Lowest level of a polyomino of 16 squares with free, hard and attractive walls

· · A B · · ·
· · · C · · ·
· · D E F G ·
· H I J K L M
N O · · · · ·
· P · · · · ·

In the union of these 16 unit squares, a particle has the energy ∫|∇ψ|² + ∮αψ², so that ∂ψ/∂n + αψ = 0 on the boundary. Here α = −1.5 along the left of N and the top of N; α = ∞ (hard, ψ = 0) along the left of C and the top of M; and α = 0 (free, or Neumann) on every other wall. Bound the lowest eigenvalue λ, in the continuum, and decide its sign. Which shared edges matter most to the lower bound?

Bounds are rounded outwards (lower ones down, upper ones up). Gaps and losses come from the printed numbers.

Along a straight run of squares, the energy per unit probability is at least the lowest level of an interval with the same length and end coefficients.

direction | runs | length | α at the ends | level ≥
along x | AB | 2 | 0, 0 | 0
along x | C | 1 | 0, ∞ | 2.467
along x | DEFG | 4 | 0, 0 | 0
along x | HIJKLM | 6 | 0, 0 | 0
along x | NO | 2 | −1.5, 0 | −2.272
along x | P | 1 | 0, 0 | 0
along y | A | 1 | 0, 0 | 0
along y | BCEJ | 4 | 0, 0 | 0
along y | DI, FK, GL | 2 | 0, 0 | 0
along y | HOP | 3 | 0, 0 | 0
along y | M | 1 | 0, ∞ | 2.467
along y | N | 1 | −1.5, 0 | −2.631

No square's two runs are cheaper than N's, so slicing gives λ ≥ −4.903.

From above, try a piecewise bilinear ψ with these corner values:

 ·  ·  0  0  0  ·  ·  ·
 ·  ·  0  0  0  ·  ·  ·
 ·  ·  0  0  0  0  0  ·
 ·  0  0  0  0  0  0  0
19  2  0  0  0  0  0  0
 7  1  0  ·  ·  ·  ·  ·
 ·  0  0  ·  ·  ·  ·  ·

Summed over A to P, ∫|∇ψ|² = (0 + 0 + 0 + 0 + 0 + 0 + 0 + 16 + 0 + 0 + 0 + 0 + 0 + 1168 + 16 + 4)/6 = 602/3 and ∫ψ² = (0 + 0 + 0 + 0 + 0 + 0 + 0 + 16 + 0 + 0 + 0 + 0 + 0 + 2446 + 28 + 4)/36 = 1247/18. The integral of ψ² is 946/3 where α = −1.5. So λ ≤ −114/29 ≤ −3.931.

Hersch's method gives each shared edge its own number p, and adds p∫ψ² over that edge to the energy on one side and −p∫ψ² on the other, which changes nothing in total. Each square then separates into intervals with these Robin coefficients at their ends (α at walls), and λ is at least the lowest square's level. The table gives each interval's two coefficients and its ground state, with rounded constants and coordinates measured within the square, and adds up the exact levels, each rounded down.

square | x ends: ground state | y ends: ground state | level ≥
A | (0, −2.1): cosh(2.16x) | (0, 0): 1 | −4.653
B | (2.1, 0): cos(1.09(1−x)) | (−2.3, 0): cosh(2.34(1−y)) | 1.191 − 5.489 = −4.298
C | (∞, 0): sin(πx/2) | (−2.6, 2.3): cosh(2.60(1−y) + 1.4) | 2.467 − 6.770 = −4.303
D | (0, 2.3): cos(1.12x) | (−2.4, 0): cosh(2.44(1−y)) | 1.250 − 5.939 = −4.689
E | (−2.3, 2): cosh(2.30(1−x) + 1.3) | (−0.4, 2.6): sin(0.810(1−y) + 0.30) | −5.305 + 0.656 = −4.649
F | (−2, 2): exp(−2x) | (−0.5, 0): cosh(0.772(1−y)) | −4.000 − 0.596 = −4.596
G | (−2, 0): cosh(2.07(1−x)) | (−0.2, 0): cosh(0.463(1−y)) | −4.266 − 0.215 = −4.481
H | (0, 2.4): cos(1.13x) | (−2.4, 0): cosh(2.44(1−y)) | 1.278 − 5.939 = −4.661
I | (−2.4, 2.2): cosh(2.40(1−x) + 1.6) | (0, 2.4): cos(1.13y) | −5.769 + 1.278 = −4.491
J | (−2.2, 2.2): exp(−2.2x) | (0, 0.4): cos(0.593y) | −4.840 + 0.351 = −4.489
K | (−2.2, 2.2): exp(−2.2x) | (0, 0.5): cos(0.653y) | −4.840 + 0.426 = −4.414
L | (−2.2, 2.6): sinh(2.20(1−x) + 1.2) | (0, 0.2): cos(0.433y) | −4.820 + 0.187 = −4.633
M | (−2.6, 0): cosh(2.63(1−x)) | (0, ∞): cos(πy/2) | −6.903 + 2.467 = −4.436
N | (−1.5, 2.8): sinh(1.45(1−x) + 0.57) | (0, −1.5): cosh(1.62y) | −2.098 − 2.631 = −4.729
O | (−2.8, 0): cosh(2.82(1−x)) | (2.1, 2.4): cos(1.79y − 0.86) | −7.953 + 3.215 = −4.738
P | (0, 0): 1 | (0, −2.1): cosh(2.16y) | −4.653

Hence λ ≥ −4.738, set by O. Subdividing tightens this. Each row below uses the optimal p on its grid for the lower bound, and Rayleigh–Ritz with piecewise biquadratic functions for the upper one. The best trial state's kinetic energy is 4.30. Graded parts grow as 1:3:5:… from both ends.

parts per side | numbers p | functions | lower | upper | gap/kinetic energy | time
1 | 18 | 87 | −4.728 | −4.635 | 2.2% | 8 ms
2 equal | 100 | 303 | −4.715 | −4.673 | 0.98% | 20 ms
4 graded | 456 | 1119 | −4.695 | −4.683 | 0.28% | 50 ms
8 graded | 1936 | 4287 | −4.6882 | −4.6853 | 0.067% | 0.2 s
16 graded | 7968 | 16767 | −4.68638 | −4.68567 | 0.017% | 0.8 s

The attraction pulls λ below zero, which the bilinear trial state is the first to prove.

The undivided squares give −4.728 with optimal p. Here one edge at a time is held at p = 0, a plain Neumann cut, and the others are re-optimized.

edge | size of its best p | λ ≥ | loss
N–O | 2.80 | −5.261 | 0.533
H–O | 2.42 | −4.766 | 0.038
O–P | 2.12 | −4.764 | 0.036
H–I | 2.45 | −4.730 | 0.002
D–I | 2.41 | −4.728 | <0.001
I–J | 2.26 | −4.728 | <0.001
D–E | 2.32 | −4.728 | <0.001
C–E | 2.68 | −4.728 | <0.001
J–K | 2.28 | −4.728 | <0.001
A–B | 2.12 | −4.728 | <0.001
B–C | 2.40 | −4.728 | <0.001
E–F | 2.01 | −4.728 | <0.001
E–J | 0.41 | −4.728 | <0.001
F–G | 2.07 | −4.728 | <0.001

No other edge costs more than the last row.